The magnetization curve of a spin-(1, ½, ½) Heisenberg strip with three sites, one square and two pentagons per cell

Each cell n ∈ ℤ has spins aₙ, bₙ and cₙ of lengths 1, ½ and ½ (ħ = 1), and

H = H₀ − h Sᶻ_total, with H₀ = Σₙ [aₙ·bₙ + aₙ·aₙ₊₁ + 0.75 bₙ·cₙ + bₙ·cₙ₊₁ + cₙ·bₙ₊₁].

Bound M, the ground state's Sᶻ per cell, for h ≥ 0.

Bounds on energies, M and h are rounded outwards (lower ones down, upper ones up). Widths come from the printed bounds.

Let e(h) be the ground-state energy per cell. At h = 2.8, the translates of

K = 0.5 a₁·b₁ + 0.5 a₂·b₂ + a₁·a₂ + 0.375 b₁·c₁ + 0.375 b₂·c₂ + b₁·c₂ + c₁·b₂ − 1.4 aᶻ₁ − 1.4 aᶻ₂ − 1.4 bᶻ₁ − 1.4 bᶻ₂ − 1.4 cᶻ₁ − 1.4 cᶻ₂

add up to H. The lowest sectors of K begin at −3.658 for total Sᶻ = 0 (36 states), −4.334 for 1 (30), −4.508 for 2 (17) and −4.374 for 3 (6). So e(2.8) ≥ −4.508.

Below, L ≤ e comes in the same way from clusters of up to eight spins, with the best added operator that cancels between translates. These are separate certificates, which are not printed, and L(2.8) = −4.299 improves on the bound from K. A matrix-product state with ⟨H₀⟩ ≤ ε and magnetization m (both rounded safely) gives e ≤ U = ε − hm, rounded up. Reversing all spins shows that M ≥ 0 for h > 0. A ground state at h is a trial state at h′, so (h′ − h)M ≤ U(h) − L(h′), and the best h′ on each side gives the last column. A cluster certificate proves M = 2 for h > 4.724.

h | ε | m | U | L | proved M
0 | −2.5989 | 0.0641 | −2.5989 | −2.806 | within ±0.43
0.4 | −2.5771 | 0.2316 | −2.6697 | −2.879 | 0 to 0.54
0.8 | −2.5054 | 0.3502 | −2.7855 | −2.988 | 0 to 0.66
1.2 | −2.3734 | 0.4819 | −2.9516 | −3.114 | 0.12 to 0.79
1.6 | −2.1818 | 0.6187 | −3.1717 | −3.316 | 0.24 to 0.92
2 | −1.902 | 0.7735 | −3.449 | −3.576 | 0.41 to 1.07
2.4 | −1.4897 | 0.9605 | −3.7949 | −3.906 | 0.59 to 1.27
2.8 | −0.9407 | 1.1712 | −4.22 | −4.299 | 0.80 to 1.46
3.2 | −0.3232 | 1.3775 | −4.7312 | −4.828 | 1.08 to 1.65
3.6 | 0.2293 | 1.5404 | −5.3161 | −5.388 | 1.27 to 1.75
4 | 0.7379 | 1.6744 | −5.9597 | −6.055 | 1.42 to 1.82
4.4 | 1.2693 | 1.8008 | −6.6542 | −6.721 | 1.58 to 1.90
4.8 | 2.1875 | 2 | −7.4125 | −7.4125 | 2

The trial magnetization rises at every step of this grid until it saturates.

At h = 2.4, the rows 1.6 and 2.8 give (−3.316 + 3.7949)/0.8 ≤ M ≤ (−3.7949 + 4.299)/0.4. That interval depends on the cluster (a run of sites in the order a₁, b₁, c₁, a₂, …) as follows.

best of up to three clusters of each length, by the sum of both L | L(1.6) | L(2.8) | M(2.4) | width, as a part of saturation | time
a₁…c₂ | −3.734 | −4.508 | 0.07 to 1.79 | 86% | 0.1 s
a₁…a₃ | −3.467 | −4.33 | 0.40 to 1.34 | 47% | 0.7 s
first table (up to 8 spins) | −3.316 | −4.299 | 0.59 to 1.27 | 34% | 5 s

The rounded table can't prove an exactly flat plateau, but it limits how wide one can be. A state of magnetization M has ⟨H₀⟩ ≥ L + hM for every row of the first table. To be a ground state it must lie at or below every trial energy, which is possible only between the fields listed here for chosen values of M.

M | ⟨H₀⟩ ≥ | lowest h | highest h
0 | −2.806 | 0 | (−2.5054 + 2.806)/0.3502 ≤ 0.86
1 | −1.499 | (−1.499 + 2.1818)/(1 − 0.6187) ≥ 1.79 | (−0.3232 + 1.499)/(1.3775 − 1) ≤ 3.12